Delsarte–Yudin and Cohn–Woo three-point bounds for 46 particles on the sphere S⁶ with the logarithmic repulsion −ln r

N = 46 classical particles lie on the unit sphere in ℝ⁷, and r is the chord between two. The energy E sums −ln r over all 1035 pairs, and E₀ is its minimum.

Bounds are rounded outwards (lower ones down, upper ones up). The percentages that pairs and triples leave or close come from the printed bounds.

With t = x·y = 1 − r²/2, a pair has f(t) = −½ ln(2 − 2t). The zonal polynomials of S⁶ are P₁ = t, P₂ = (7t² − 1)/6, P₃ = (3t³ − t)/2, P₄ = (33t⁴ − 18t² + 1)/16, P₅ = (143t⁵ − 110t³ + 15t)/48, … By the addition theorem, each structure factor S_k = 1 + (1/23) Σ_pairs P_k(t) is a sum of squares. For h = Σ c_k P_k,
E = 1058 c₀ − 23 h(1) + Σ_pairs (f − h) + 23 Σ_(k≥1) c_k S_k,
so E₀ ≥ 1058 c₀ − 23 h(1) if h ≤ f and c₁, c₂, … ≥ 0.

Where should h touch f? The uniform moments are ⟨t^j⟩ = 0, 1/7, 0, 1/21, 0, … If S₁ to S_m vanished, a particle's 45 partners would have Σ t^j = 46⟨t^j⟩ − 1 = −1, 39/7, −1, 25/21, −1, … up to j = m. Rule m, the Gauss or Radau quadrature for these sums, puts w partners at each root t of a polynomial. As f's derivatives are nonnegative, its Hermite interpolant there is an h ≤ f. Each has c_k ≥ 0, and proves E₀ ≥ 23 Σ w f. The last column is the rule's own 1 + Σ w P_(m+1)(t), which no real configuration can make negative. All entries are calculated from the unrounded t and w.
m | polynomial | t (w) | f(t) | lower bound | S_(m+1)
1 | 45t + 1 | −0.022 (45) | −0.3576 | −370.1 | −6.5
2 | (t + 1)(77t − 8) | −1 (5.14), 0.104 (39.86) | −0.6931, −0.2917 | −349.5 | −6.1
3 | 133t² + 21t − 16 | −0.435 (18.91), 0.277 (26.09) | −0.5270, −0.1846 | −339.990 | −0.75
4 | (t + 1)(72t² + 5t − 8) | −1 (0.61), −0.370 (20.47), 0.300 (23.92) | −0.6931, −0.5039, −0.1679 | −339.422 | 0.91
At m = 5, 33t³ + 63t² + 3t − 7 has a root outside (−1, 1). Rule 4 has S₆ = 3.1, S₇ = −0.017, S₈ = 0.80, S₉ = 0.59, S₁₀ = 1.9. Imposing S_k ≥ 0 up to k = 18 gives −339.421.

For an explicit h of degree 4, round the nodes to −1, −0.4, −0.4, 0.3, 0.3 (doubled where h is tangent). Calculated unrounded and shown to 6 decimals, f's divided differences are
order 0: −0.693147, −0.51481, −0.51481, −0.168236, −0.168236
order 1: 0.297229, 0.357143, 0.495105, 0.714286
order 2: 0.099856, 0.197089, 0.313115
order 3: 0.074794, 0.165752
order 4: 0.069967
h = −0.693147 + 0.297229(t + 1) + 0.099856(t + 1)(t + 0.4) + 0.074794(t + 1)(t + 0.4)² + 0.069967(t + 1)(t + 0.4)²(t − 0.3)
= −0.347367 + 0.499875t + 0.263872t² + 0.179745t³ + 0.069967t⁴
= −0.306339 + 0.55979 P₁ + 0.258888 P₂ + 0.11983 P₃ + 0.033923 P₄.
Here f − h = (t + 1)(t + 0.4)²(t − 0.3)² f⁽⁵⁾(ξ)/120 ≥ 0, h(1) = 0.666092 and E₀ ≥ −339.43.

Could real particles follow rule 4? Call its shells A, B, C. The polynomials ℓ_a = Σ ℓ_ak P_k that are 1 on shell a and 0 on the others are 0.0387 + 0.0847 P₁ + 1.046 P₂, 0.373 − 1.6563 P₁ − 2.0294 P₂, 0.5882 + 1.5716 P₁ + 0.9834 P₂. Sums of their products would be uniform averages, so a pair in shell c, at t, would carry 46 Σ ℓ_ak ℓ_bk P_k(t)/n_k − ℓ_a(1)δ_bc − ℓ_b(1)δ_ac triangles with the other sides a and b, where n_k = 1, 7, 27 counts harmonics. The table uses the unrounded t and ℓ, and takes each triangle on one of its sides.
ab on c | Gram determinant | count
AA on A | −4 | −0.453
AB on A | −1.877 | 1.283
AC on A | −0.489 | −1.218
BB on A | −0.547 | −4.611
BC on A | −0.005 | 23.8
CC on A | −0.361 | 1.333
BB on B | 0.488 | 6.309
BC on B | 0.718 | 13.301
CC on B | 0.616 | 9.902
CC on C | 0.783 | 14.405
The count is negative for AA on A, AC on A and BB on A. The count is positive, although a negative determinant forbids the triangle, for AB on A, BC on A and CC on A.

For three distinct particles x, y, z let u = x·y, v = x·z, p = y·z − uv and q = (1 − u²)(1 − v²). The zonal polynomials of the azimuths about x become Q₀ = 1, Q₁ = p, Q₂ = (6p² − q)/5, Q₃ = (8p³ − 3pq)/5, Q₄ = (80p⁴ − 48p²q + 3q²)/35, Q₅ = (24p⁵ − 20p³q + 3pq²)/7, … Averaged over triples, M_k[i, j] = 44⟨u^i v^j Q_k⟩ + ⟨u^(i+j) (1 − u²)^k⟩ is positive semidefinite, by the same addition theorem, and the Gram determinant requires q ≥ p². A semidefinite program adds this up to total degree D, and interval arithmetic verifies its bound.
D | moments | nearest shells t (w) with w > 0.06, uncertified | lower bound | seconds
8 | 40 | −1 (0.2), −0.89 (0.7), −0.36 (20.3), 0.3 (23.6), 0.48 (0.1) | −339.373 | 0.6
10 | 66 | −1 (0.3), −0.83 (0.8), −0.37 (17.9), −0.2 (2.7), 0.3 (23.3) | −339.326 | 1.2
12 | 101 | …, −0.8 (0.3), −0.56 (3.3), −0.32 (17.6), 0.15 (1.6), 0.31 (21.9) | −339.304 | 5.0
14 | 146 | …, −0.6 (2.5), −0.34 (17.3), −0.13 (1.4), 0.17 (2.8), 0.32 (20.7) | −339.287 | 12
16 | 203 | …, −0.43 (2.9), −0.31 (15.7), 0.13 (0.9), 0.25 (5.7), 0.33 (17) | −339.284 | 24

The best of 1000 numerical descents has, numerically, 3 kinds of site (24 + 18 + 4), with t from −1 to 0.376. Its verified energy gives −339.284 ≤ E₀ ≤ −339.157. Random positions average −312.03, so the correlation energy (the amount that the upper bound saves) is 27.13. Pairs alone leave 0.97% of the correlation energy. Triples close 18.2% of that at D = 8, 36.0% at D = 10, 44.3% at D = 12, 50.8% at D = 14 and 51.9% at D = 16, leaving 0.47%.

At D = 10 the gain over pairs (uncertified) falls to 89% without M₀, 16% without M₁, 38% without M₂ and 28% without M₃. It stays above 95% without any one of q ≥ p², M₄ and M₅. At D = 16, S₁ to S₈ are 0, 0.00032, 0, 0.051, 1.1, 2.6, 0.42, 0.72 in the relaxed optimum (where 0 means under 10⁻⁴) and 0, 0.00066, 0.0024, 0.13, 1.1, 2.4, 0.48, 0.80 in the trial. On the trial, the certificate's slack comes from M₃ (34%), penalized triangles (29%), M₂ (23%), M₄ (7%), M₁ (6%) and smaller terms (1%). No pair's slack can exceed the gap, so interval bounds on it show that a ground state has every r ≥ 0.24.